Temple's bound for an excited level of H₄³⁺ as a disphenoid

Nuclei 1,2 (charge 1) are at height z = 1.6, 2 from the z axis, at azimuths 0° and 180°; nuclei 3,4 (charge 1) are at height z = −1.6, 2 from the z axis, at azimuths 90° and 270°. They are held fixed. An electron in ℝ³, at distances r₁, …, r₄ from them, has H = −½Δ − 1/r₁ − 1/r₂ − 1/r₃ − 1/r₄ in atomic units. We enclose the lowest level E that transforms like xy under D₂d, about the centroid, from a trial function's mean ⟨H⟩ and variance σ².

Bounds are rounded outwards (lower ones down, upper ones up), and gaps come from the printed numbers. Each basis's ⟨H⟩ and Eckart's numerator are rounded up, and ρ and Eckart's denominator down.

The point group D₂d makes all 4 sites equivalent. The distances, which the sums use unrounded, are
site | to 1 | to 2 | to 3 | to 4 | others' charge/distance, summed
1 | 0 | 4 | 4.27 | 4.27 | 0.718

All trial functions below have E's symmetry. If ρ is at most the next level of that symmetry, then ⟨(H−E)(H−ρ)⟩ ≥ 0, so E ≥ ⟨H⟩ − σ²/(ρ − ⟨H⟩) once ⟨H⟩ < ρ. Birman–Schwinger with N Sturmian shells on each of the 4 sites and a bounded tail certifies these floors under the first three such levels:
N | lowest | second | third | time
2 | −1.14 | −0.889 | −0.889 | 9 ms
4 | −0.701 | −0.469 | −0.423 | 20 ms
6 | −0.678 | −0.410 | −0.326 | 30 ms
8 | −0.675 | −0.405 | −0.321 | 40 ms
12 | −0.674 | −0.404 | −0.320 | 0.2 s
20 | −0.6738 | −0.4033 | −0.3195 | 5.0 s
So take ρ = −0.404.

Now give each site Gaussians with exponents 0.008×2.5ʲ, j = 0–16 for p, 0–7 for d and 2–5 for f, and keep their combinations of that symmetry; the interval integrals take 4.2 s. Temple uses the Ritz vector, and Lehmann's bound is Temple's maximized over the basis, which grows in j or in angular momentum, whichever gives the smaller σ². The split is the percentage of σ² within 0.12 of a site, from 0.12 to 1.2, and beyond 1.2 (uncertified).
basis | size | ⟨H⟩ | σ² ≤ | split | Temple | Lehmann | its gap/(−E)
p, j≤4 | 5 | −0.6619 | 0.0109 | <1/41/59 | −0.705 | −0.680 | 2.7%
pd, j≤4 | 15 | −0.67243 | 0.00531 | 1/80/19 | −0.6923 | −0.6764 | 0.59%
pd, j≤6 | 21 | −0.67355 | 0.000869 | 7/50/43 | −0.6768 | −0.6748 | 0.19%
pd, j≤8 | 25 | −0.673572 | 0.000439 | 5/12/83 | −0.67521 | −0.67415 | 0.086%
pdf, j≤8 | 37 | −0.673756 | 6.76×10⁻⁵ | 35/25/40 | −0.67401 | −0.67395 | 0.029%
pdf, j≤11 | 40 | −0.6737561 | 3.67×10⁻⁵ | 5/22/73 | −0.673893 | −0.673835 | 0.012%
pdf, j≤16 | 45 | −0.6737561 | 3.71×10⁻⁵ | 5/22/73 | −0.673894 | −0.673833 | 0.011%
In the last row Temple's bound is 3.71×10⁻⁵/0.270 ≈ 0.00014 under ⟨H⟩, and doesn't beat the Sturmian floor −0.6738.

In the row pd, j≤4, Lehmann's vector cuts Temple's error, measured from −0.6737561, 7.0-fold although only 41% of it is the wanted state; 59% is the last row's second Ritz state, at −0.403.

Leaving out some of the 45 functions moves the two unrounded bounds as follows:
left out | ⟨H⟩ rises by | Lehmann falls by
j>8 | 1.2×10⁻⁷ | 0.00011
exponents up to 0.02 | 2.6×10⁻⁶ | 1.4×10⁻⁵
d | 0.0059 | 0.00092
f | 0.00018 | 0.00026

The second level's floor from N = 2, −0.889, is under E itself and can't serve as ρ. With ρ = −0.469 from N = 4, Temple's last gap would be 0.00018 in place of 0.00014. Lehmann's method with two levels under ρ = −0.32 gives E ≥ −0.673820. Its floor for the second level of this symmetry is no better than the Sturmian one, which, with the second Ritz value, puts that level in [−0.40330, −0.40319], which is [0.27045, 0.27061] above E. By Eckart's inequality, at most (⟨H⟩ − E)/(ρ − E) ≤ 4.4×10⁻⁵/0.269 ≤ 0.00017 of the last Ritz vector's squared norm lies outside the true state. Altogether −0.6738 ≤ E ≤ −0.6737561.